Five electrons on a sphere

Five electrons move on a continuous sphere of radius R = 0.5 bohr. In units of R and ħ²/mR², and with angular momenta l, H = Σ½lᵢ² + ΣV over ten pairs, with V = 0.5/r along the chord r. E is the lowest level of symmetry ²P°.

Bounds are rounded outwards (lower ones down, upper ones up); a tiny safety margin can shift even round values. Gaps come from the printed numbers.

Shells l = 0, 1, 2, 3, … have energies 0, 1, 3, 6, … This symmetry first occurs in the configuration s²p³, and has 1, 1, 4, 3, 1, 7, 8, … multiplets at kinetic energies 3, 5, 6, 7, 8, 9, 10, … So r ≤ 2 gives E ≥ 3 + 10 × 0.25 = 5.5.

In Legendre polynomials 1/r = ΣPₖ and r = 4/3 − (4/5)P₁ − (4/21)P₂ − … By exchange symmetry and angular momentum J, that state and the first of some other symmetries have these numbers of pairs.
pair | J | ⟨1/r⟩ = ⟨P₀⟩ + ⟨P₁⟩ + … | ⟨r⟩ | ²P° | ⁴S° | ²D° | ⁴Pᵉ
s², symmetric | 0 | 1 | 4/3 | 1 | 1 | 1 | 0
sp, antisymmetric | 1 | 1 − 1/3 = 2/3 | 8/5 | 9/2 | 9/2 | 9/2 | 7/2
sp, symmetric | 1 | 1 + 1/3 = 4/3 | 16/15 | 3/2 | 3/2 | 3/2 | 1/2
p², antisymmetric | 1 | 1 + 0 − 1/5 = 4/5 | 48/35 | 3/2 | 3 | 3/2 | 4
p², symmetric | 0 | 1 + 0 + 2/5 = 7/5 | 44/35 | 2/3 | 0 | 0 | 1/3
p², symmetric | 2 | 1 + 0 + 1/25 = 26/25 | 232/175 | 5/6 | 0 | 3/2 | 5/3
For ²P°, first order is 3 + 0.5 × (1.0000 + 3.0000 + 2.0000 + 1.2000 + 0.9333 + 0.8667), so E ≤ 7.501. Bazley's V ≥ Π(ΠV⁻¹Π)⁻¹Π, with Π projecting on this configuration, puts 1/⟨r⟩ for ⟨1/r⟩, giving 3 + 0.5 × (0.7500 + 2.8125 + 1.4063 + 1.0938 + 0.5303 + 0.6286) ≈ 6.611, but the untouched levels start at 5, so only that much is proved.

Projecting V + c on all products under a kinetic cut leaves the others above cut − 10c. For example 1/(V + 1.1) ≈ 0.654 − 0.141P₁ − 0.0919P₂ − 0.0649P₃ − … Against Rayleigh–Ritz there, relative to the Coulomb shift 4.37:
cut | multiplets | c | lower | upper | gap | time
6 | 2 | 0 | 6.000 | 7.474 | 34% | 20 ms
7 | 6 | 0 | 6.908 | 7.447 | 12% | 60 ms
10 | 17 | 0.2 | 7.080 | 7.399 | 7.3% | 0.16 s
12 | 39 | 0.4 | 7.145 | 7.382 | 5.4% | 0.34 s
15 | 81 | 0.7 | 7.190 | 7.372 | 4.2% | 0.76 s
19 | 163 | 1.1 | 7.224 | 7.365 | 3.2% | 2.2 s
At the last cut c = 0 would give 7.169. Altogether 7.224 ≤ E ≤ 7.365. In the trial state's main configurations, the projected (and trial) state has weight 0.979 (0.967) in s²p³, 0.008 (0.012) in p⁵, 0.005 (0.009) in s²pd², 0.005 (0.008) in sp³d and 0.001 (0.002) in sp²df, and its pairs average P₁ ≈ −0.123 (−0.126), P₂ ≈ −0.012 (−0.017) and P₃ ≈ −0.005 (−0.007).

The same method encloses those other symmetries' lowest levels.
symmetry | first in | first order | lowest level | against E
⁴S° | s²p³ | 3 + 0.5 × (1.0000 + 3.0000 + 2.0000 + 2.4000) ≈ 7.200 | [7.01, 7.12] | 0.104 to 0.355 below
²D° | s²p³ | 3 + 0.5 × (1.0000 + 3.0000 + 2.0000 + 1.2000 + 1.5600) ≈ 7.380 | [7.12, 7.27] | order undecided
⁴Pᵉ | sp⁴ | 4 + 0.5 × (2.3333 + 0.6667 + 3.2000 + 0.4667 + 1.7333) ≈ 8.200 | [7.994, 8.089] | 0.629 to 0.865 above